Glauber dynamics of the Ising antiferromagnet on the tetragonal lattice

Every site of the tetragonal lattice (each site has 4 in-plane bonds and 2 interlayer bonds) has a spin + or −. A configuration's weight has a factor 5/6 per in-plane bond with equal spins and 3/5 per interlayer bond with equal spins. At rate 1 each site is redrawn given the rest. Bound the generator's least nonzero decay rate Δ, for all large periodic systems whose sides are multiples of 6 cells.

All bounds and ranges are rounded outwards (lower limits down, upper ones up). The percentage width comes from the printed bounds.

Dobrushin's bound. A one-site difference between two coupled copies heals at rate 1. It spreads to a neighbour no faster than its influence, the total variation by which it changes that neighbour's law. So Δ ≥ 1 − Σ influence. Throughout, outside neighbours are treated as independent, even if shared or adjacent, which only adds cases. A site's law, as one neighbour (the partner) changes, with one row for each value of its odds:
other neighbours | odds +:− without the partner | P(+) if the partner is +, − | influence (decimals rounded up)
in-plane bond (largest only):
in-plane +++, interlayer +− | 125:216 | 625/1921, 25/61 | 0.0845
in-plane +++, interlayer −− | 3125:1944 | 15625/27289, 625/949 | 0.0861
in-plane ++−, interlayer +− | 5:6 | 25/61, 1/2 | 11/122
in-plane ++−, interlayer −− | 125:54 | 625/949, 25/34 | 0.0768
in-plane +−−, interlayer ++ | 54:125 | 9/34, 324/949 | 0.0768
in-plane +−−, interlayer +− | 6:5 | 1/2, 36/61 | 11/122
in-plane −−−, interlayer ++ | 1944:3125 | 324/949, 11664/27289 | 0.0861
in-plane −−−, interlayer +− | 216:125 | 36/61, 1296/1921 | 0.0845
interlayer bond (largest only):
in-plane ++++, interlayer − | 3125:3888 | 625/1921, 15625/27289 | 0.2473
in-plane +++−, interlayer + | 5:12 | 1/5, 25/61 | 64/305
in-plane +++−, interlayer − | 125:108 | 25/61, 625/949 | 0.2488
in-plane ++−−, interlayer + | 3:5 | 9/34, 1/2 | 4/17
in-plane ++−−, interlayer − | 5:3 | 1/2, 25/34 | 4/17
in-plane +−−−, interlayer + | 108:125 | 324/949, 36/61 | 0.2488
in-plane +−−−, interlayer − | 12:5 | 36/61, 4/5 | 64/305
in-plane −−−−, interlayer + | 3888:3125 | 11664/27289, 1296/1921 | 0.2473
With the largest influences rounded up, 1 − (4·11/122 + 2·0.2488) gives Δ ≥ 0.141.

Pairs. Minus the generator is a sum H of projectors hₓ = 1 − (conditional average over site x), which commute unless adjacent, so H² ≥ H + Σ{h,h′} over bonds. Also {h,h′} ≥ −c(h + h′), with c the two sites' maximal correlation given the rest. The largest distinct values:
bond | their odds without each other | joint weights | c²
in-plane | 5:6, 5:6 | [[25,36], [36,36]] | 396²/(61·72·61·72) = 121/14884
interlayer | 125:108, 125:108 | [[15625,22500], [22500,11664]] | 0.0619
So the largest c on each bond equals the largest influence, and this gains nothing on Dobrushin.

The coefficient of h may depend on the other sites, which h leaves alone. An exact check shows {h,h′} + ah + a′h′ ≥ 0 with these a, listed by the site's odds without its partner, for partner +, −:
interlayer bond: 125:432 → 0.291, 0.153; 3125:3888 → 0.299, 0.215; 3888:3125 → 0.215, 0.299; 432:125 → 0.153, 0.291; 5:12 → 0.274, 0.189; 125:108 → 0.252, 0.246; 108:125 → 0.246, 0.252; 12:5 → 0.189, 0.274; 3:5 → 0.257, 0.224; 5:3 → 0.224, 0.257
in-plane bond: 5:24 → 0.055, 0.052; 125:216 → 0.088, 0.083; 3125:1944 → 0.093, 0.082; 125:54 → 0.076, 0.08; 54:125 → 0.08, 0.076; 6:5 → 0.089, 0.093; 10:3 → 0.064, 0.068; 1944:3125 → 0.082, 0.093; 216:125 → 0.083, 0.088; 24:5 → 0.052, 0.055; 3:10 → 0.068, 0.064; 5:6 → 0.093, 0.089
Over its bonds, a site's a add up, for example, to 0.189 + 0.252 + 0.083 + 3·0.093 = 0.803 amid in-plane +++−, interlayer +−; 2·0.257 + 2·0.08 + 2·0.064 = 0.802 amid in-plane ++−−, interlayer ++; 0.224 + 0.224 + 2·0.089 + 2·0.089 = 0.804 amid in-plane ++−−, interlayer +−; 2·0.246 + 0.082 + 3·0.076 = 0.802 amid in-plane +++−, interlayer −−; 2·0.257 + 2·0.08 + 2·0.064 = 0.802 amid in-plane ++−−, interlayer −−; 2·0.246 + 3·0.076 + 0.082 = 0.802 amid in-plane +−−−, interlayer ++; 0.252 + 0.189 + 3·0.093 + 0.083 = 0.803 amid in-plane +−−−, interlayer +−. The largest possible sum is 0.804, so Δ ≥ 0.196.

Clusters. A semidefinite program shares the products in H² among the bonds and the connected sets of k sites, so that each set's Σb{h,h′} + Σah is ≥ 0 for every boundary. Then Δ ≥ 1 − Σa, summed over the sets that contain a site.
k | shapes | boundary cases | Δ ≥ (each a constant) | Δ ≥ (each a depends on the neighbours) | unknowns in the latter | seconds
2 | 2 | 133 | 0.141 | 0.199 | 44 | 0.05
3 | 3 | 2070 | 0.164 | 0.209 | 213 | 3
Without the positive products of non-neighbours, k = 3 gives 0.207.

Upper bound. Δ ≤ ⟨H²⟩/⟨H⟩ for any test function. Take Σεₓuₓ, with u = 1, −1 on +, − and ε alternating in sign. With dₓ = hₓuₓ, the ratio is 1 + 2Σ_bonds Re(ε*ε′)⟨dd′⟩/Σ_sites |ε|²⟨d²⟩. Each average lies between its extremes over all boundary conditions of a surrounding patch:
patch | ⟨d²⟩ | ⟨dd′⟩ in-plane | ⟨dd′⟩ interlayer | Δ ≤
12 sites (0.02 s) | 0.732 to 0.889 | 0.0501 to 0.0727 | 0.157 to 0.206 | 0.422
14 sites (0.04 s) | 0.742 to 0.885 | 0.0512 to 0.0724 | 0.158 to 0.206 | 0.412
20 sites (1 s) | 0.773 to 0.87 | 0.0541 to 0.0709 | 0.164 to 0.204 | 0.375
Per cell, the last is 1 + (−4·0.0541 − 2·0.164)/(0.87). So 0.209 ≤ Δ ≤ 0.375, a width of 44% of the upper bound.